One qubit and two modes with tilted and transverse coupling

With Pauli matrices X, Y, Z and untruncated oscillators a and b, in units of a's quantum,
H = 0.5Z + a†a + 0.5b†b + (X + 0.5Z)(a + a†) + 0.5X(b + b†).
Bound the ground energy E from below, by sums of squares and by constraints on the ground state's moments.

Bounds are rounded outwards (lower ones down, upper ones up). Gaps and percentages come from the printed numbers, unless stated otherwise.

H is real. A Ritz state with up to 16 quanta gives E ≤ −1.8828689, which is S ≈ 1.38 below the uncoupled level at −0.500. Dropping the squares A†A with A = X + 0.5Z + a and 0.5A†A with A = X + b leaves −1.75 + 0.5Z, so E ≥ −2.2500, a gap of 0.27 S.

Any other squares A†A may be dropped too, if what remains acts on the qubit alone. Letting A combine a, a†, b, b† and qubit operators of the same symmetry gives −1.9633, closing 78% of that gap. Further terms in A, the best pair first, with the runners-up in brackets:
Zb and Zb†: −1.9248, 89% closed (in their place, the pair with Xb would reach about −1.9272 and that with Xa −1.9287).
Xa and Xa†: −1.8981, 96% closed (in their place, the pair with iYb would reach about −1.9031 and that with iYa −1.9141).
Xb and Xb†: −1.8923, 97% closed (in their place, the pair with iYa would reach about −1.8927 and that with Za −1.8948).
iYa and iYa†: −1.8884, 98% closed (in their place, the pair with Za would reach about −1.8884 and that with iYb −1.8911).

Pruned and rounded, such a certificate is H = R + Σ Qᵢⱼvᵢ†vⱼ, with Q positive semidefinite and given by its lower triangle:
v = (1, X, iY, a, a†, Xa, Xa†, Zb, Zb†),
Q = [0.763; −0.022, 0.311; −0.387, −0.25, 0.772; −0.021, 0.13, −0.052, 0.083; 0.011, 0.083, −0.052, 0.024, 0.034; 0.798, −0.051, −0.433, −0.022, −0.011, 0.862; −0.011, 0.061, −0.067, 0.011, 0.022, −0.024, 0.021; 0.043, −0.059, 0.433, 0.022, 0.017, −0.015, −0.032, 0.482; −0.043, −0.059, 0.067, −0.017, −0.022, −0.032, −0.015, 0, 0.018].
Expanding reproduces H's terms with oscillators, for example:
Xa: 0.798 − 0.011 + 0.13 + 0.083 = 1
Za: 0.433 + 0.067 = 0.5
Xb: 0.433 + 0.067 = 0.5
a†a: 0.083 + 0.034 + 0.862 + 0.021 = 1
b†b: 0.482 + 0.018 = 0.5
a: −0.021 + 0.011 − 0.051 + 0.061 = 0
iYa: 0.052 − 0.052 = 0
iYb: 0.059 − 0.059 = 0
Zb: 0.043 − 0.043 = 0
a²: 0.024 − 0.024 = 0
What remains is R = −1.919, so E ≥ −1.919. This short version closes 90% of the first gap.

Allowing every A that is linear in the oscillators is the same as minimizing ⟨H⟩ over moments of degree 2 with all ⟨A†A⟩ ≥ 0, and gives −1.8884. An eigenstate also has ⟨[H, O]⟩ = 0, which that optimum violates. Of the most violated cases, these four gain most, with shares from unrounded bounds:
[H, Zb] = −0.5iY − 0.5Zb − 2i(Yab + Ya†b) − i(Yb² + Yb†b) has the mean 0.086. Imposed alone, it closes 17% of what is left.
[H, Za] = −0.5 − iY − Za − 2i(Ya² + Ya†a) − i(Yab + Yb†a) has the mean 0.082. Imposed alone, it closes 15% of what is left.
[H, iYb] = −0.5Z + Xb − 0.5iYb + Xab + Xa†b − Zb² − Zb†b − 2(Zab + Za†b) has the mean 0.090. Imposed alone, it closes 4.3% of what is left.
[H, iYa] = 0.5X − Z + Xa − iYa + Xa² + Xa†a − Zab − Zb†a − 2(Za² + Za†a) has the mean 0.079. Imposed alone, it closes 2.1% of what is left.
A ground state has ⟨O†[H, O]⟩ ≥ 0 as well, since O cannot lower its energy. The cases that limit the fourth moments are
O = a²: ⟨2Xa†²a + Za†²a + 2a†²a²⟩ ≤ 0.
O = ab: ⟨0.5(Xa†b†a + Za†b†b) + Xa†b†b + 1.5a†b†ab⟩ ≤ 0.
O = b²: ⟨Xb†²b + b†²b²⟩ ≤ 0.

In the table O runs over the products whose commutator fits the degree, and ⟨Oᵢ†[H, Oⱼ]⟩ is a positive matrix.
constraints | moments | lower bound | gap/S | time
degree 2: squares | 32 | −1.8884 | 0.0040 | 10 ms
and [H, O] | 32 | −1.88348 | 4.4e-4 | 10 ms
and O†[H, O] | 32 | −1.88348 | 4.4e-4 | 20 ms
degree 4: squares alone | 145 | −1.8884 | 0.0040 | 60 ms
and O†[H, O] for O = a², ab, b² | 145 | −1.88369 | 6.0e-4 | 60 ms
and [H, O] | 145 | −1.882934 | 4.7e-5 | 70 ms
and O†[H, O] | 145 | −1.8828704 | 1.1e-6 | 0.1 s
Squares of degree 4 alone gain nothing, as their quartic terms cannot cancel. The solver's residuals are bounded with the ground state's ‖aᵏψ‖ ≤ 1.5ᵏ and ‖bᵏψ‖ ≤ 1, which follow from taking those powers for O. Maximizing ⟨H⟩ under the last row's constraints gives E ≤ −1.8786 with no trial state.

With ⟨H⟩ held below the Ritz bound, the sixth row encloses these moments of the equal mixture of ground states:
moment | first row's optimum (uncertified) | proved
⟨Z⟩ | −0.470 | [−0.4729, −0.4720]
⟨Xa⟩ | −0.979 | [−0.9819, −0.9811]
⟨Za⟩ | −0.512 | [−0.5197, −0.5190]
⟨Xb⟩ | −0.789 | [−0.790, −0.788]
⟨a²⟩ | 1.235 | [1.240, 1.242]
⟨a†a⟩ | 1.226 | [1.238, 1.240]
⟨b†b⟩ | 0.762 | [0.769, 0.772]